Anisotropic chiral Rabi model: which of two sectors lies lower

A doublet (σz = ±1, σ₊ = σ₋† = |↑⟩⟨↓|) couples to untruncated oscillators a and b. In units of a's quantum,
H = a†a + 1.25b†b + σz + 1.5(aσ₊ + a†σ₋) + 0.4(b†σ₊ + bσ₋).
E₁ is the lowest energy among the states that H connects to |0,0,↓⟩ (no quanta in a, none in b), and E₂ the same for |0,0,↑⟩. Enclose E₂ − E₁.

Bounds are rounded outwards (lower ones down, upper ones up), and pivots are rounded down. Gaps come from the printed numbers.

First sector. aσ₊ annihilates |0,0,↓⟩, and b†σ₊ and a†σ₋ alternately generate |0,0,↓⟩, |0,1,↑⟩, |1,1,↓⟩, |1,2,↑⟩, |2,2,↓⟩, …. In this chain d(n) = ⟨n|H|n⟩ and β(n) = ⟨n−1|H|n⟩², counting sites from 0.
|j,j,↓⟩: d(2j) = j + 1.25j − 1 = 2.25j − 1, β(2j) = 2.25j.
|j,j+1,↑⟩: d(2j+1) = j + 1.25(j+1) + 1 = 2.25j + 2.25, β(2j+1) = 0.16(j+1).
Thus d = −1, 2.25, 1.25, 4.5, 3.5, 6.75, 5.75, 9, … and β = 0, 0.16, 2.25, 0.32, 4.5, 0.48, 6.75, 0.64, ….

Second sector. bσ₋ annihilates |0,0,↑⟩, and a†σ₋ and b†σ₊ alternately generate |0,0,↑⟩, |1,0,↓⟩, |1,1,↑⟩, |2,1,↓⟩, |2,2,↑⟩, ….
|j,j,↑⟩: d(2j) = j + 1.25j + 1 = 2.25j + 1, β(2j) = 0.16j.
|j+1,j,↓⟩: d(2j+1) = (j+1) + 1.25j − 1 = 2.25j, β(2j+1) = 2.25(j+1).
Thus d = 1, 0, 3.25, 2.25, 5.5, 4.5, 7.75, 6.75, … and β = 0, 2.25, 0.16, 4.5, 0.32, 6.75, 0.48, 9, ….

In the second sector, ψ = (14, −20, 3, −2) has Σψ² = 609 and Σdψ² = 196 + 29.25 + 9 = 234.25, and the links subtract 2(280√2.25 + 60√0.16 + 6√4.5) ≥ 913.45, so ⟨H⟩ ≤ (234.25 − 913.45)/609 ≤ −1.115. For any weight q > 0, a link can lower the energy by at most qψ(n)² + (β/q)ψ(n−1)², by a completed square. So H ≥ diag R, with R(n) = d(n) − q(n) − β(n+1)/q(n+1) and q(0) = 0. In the first sector, q(2j) = 2j and q(2j+1) = 2(j+1) give
R(2j) = 2.25j − 1 − 2j − 0.08 = 0.25j − 1.08,
R(2j+1) = 2.25j + 2.25 − 2(j+1) − 1.125 = 0.25j − 0.875.
Beyond site 3, R(n) ≥ R(4) = −0.58 ≥ x = −1.07, so there the pivots of H − x, eliminated inwards by p(n) = d(n) − x − β(n+1)/p(n+1), are at least q(n). From q(4) = 4, rounding down:
p(3): 5.57 − 4.5/4 → 4.445
p(2): 2.32 − 0.32/4.445 → 2.248
p(1): 3.32 − 2.25/2.248 → 2.319
p(0): 0.07 − 0.16/2.319 → 0.001
All are positive, so E₁ ≥ −1.07 > −1.115 ≥ E₂.

Conversely, for E₁, ψ = (20, −3, 2) has Σψ² = 413 and Σdψ² = −400 + 20.25 + 5 = −374.75, and the links subtract 2(60√0.16 + 6√2.25) ≥ 66, so ⟨H⟩ ≤ (−374.75 − 66)/413 ≤ −1.067. For E₂, q(2j) = 1.25j and q(2j+1) = 1.25(j+1) give
R(2j) = 2.25j + 1 − 1.25j − 1.8 = j − 0.8,
R(2j+1) = 2.25j − 1.25(j+1) − 0.128 = j − 1.378.
Beyond site 3, R(n) ≥ R(5) = 0.622 ≥ x = −1.118, and from q(4) = 2.5:
p(3): 3.368 − 0.32/2.5 → 3.24
p(2): 4.368 − 4.5/3.24 → 2.979
p(1): 1.118 − 0.16/2.979 → 1.064
p(0): 2.118 − 2.25/1.064 → 0.003
Hence 0.045 ≤ E₁ − E₂ ≤ −1.067 + 1.118 = 0.051.

With more digits, and the two gaps' sum relative to the splitting of about 0.0474:
last site kept | E₁ | E₂ | both gaps/splitting | decided | time
1 | [−1.073, −1.048] | [−1.167, −1.081] | 2.3 | yes | 5 ms
2 | [−1.06914, −1.06815] | [−1.123, −1.105] | 0.40 | yes | 5 ms
3 | [−1.06904, −1.06885] | [−1.11672, −1.11609] | 0.017 | yes | 7 ms
4 | [−1.0690091, −1.0690056] | [−1.116407, −1.116320] | 0.0019 | yes | 7 ms
5 | [−1.06900873, −1.06900828] | [−1.1163733, −1.1163718] | 4.1e-5 | yes | 8 ms
So −0.0473651 ≤ E₂ − E₁ ≤ −0.0473630 from the last row, against 1 without the coupling. The last row's upper states have ⟨a†a⟩ ≈ 0.0130, ⟨b†b⟩ ≈ 0.0417 and ⟨σz⟩ ≈ −0.943, against ⟨a†a⟩ ≈ 0.676, ⟨b†b⟩ ≈ 0.0165 and ⟨σz⟩ ≈ −0.319 (uncertified).

With the couplings scaled by λ:
λ | E₂ − E₁
0.25 | [0.875, 0.876]
0.5 | [0.602, 0.603]
0.75 | [0.281, 0.282]
1 | [−0.0474, −0.0473]
1.25 | [−0.361, −0.360]
1.5 | [−0.621, −0.620]
2 | [−0.850, −0.849]
Both levels are continuous in λ, so they cross between λ = 0.75 and 1.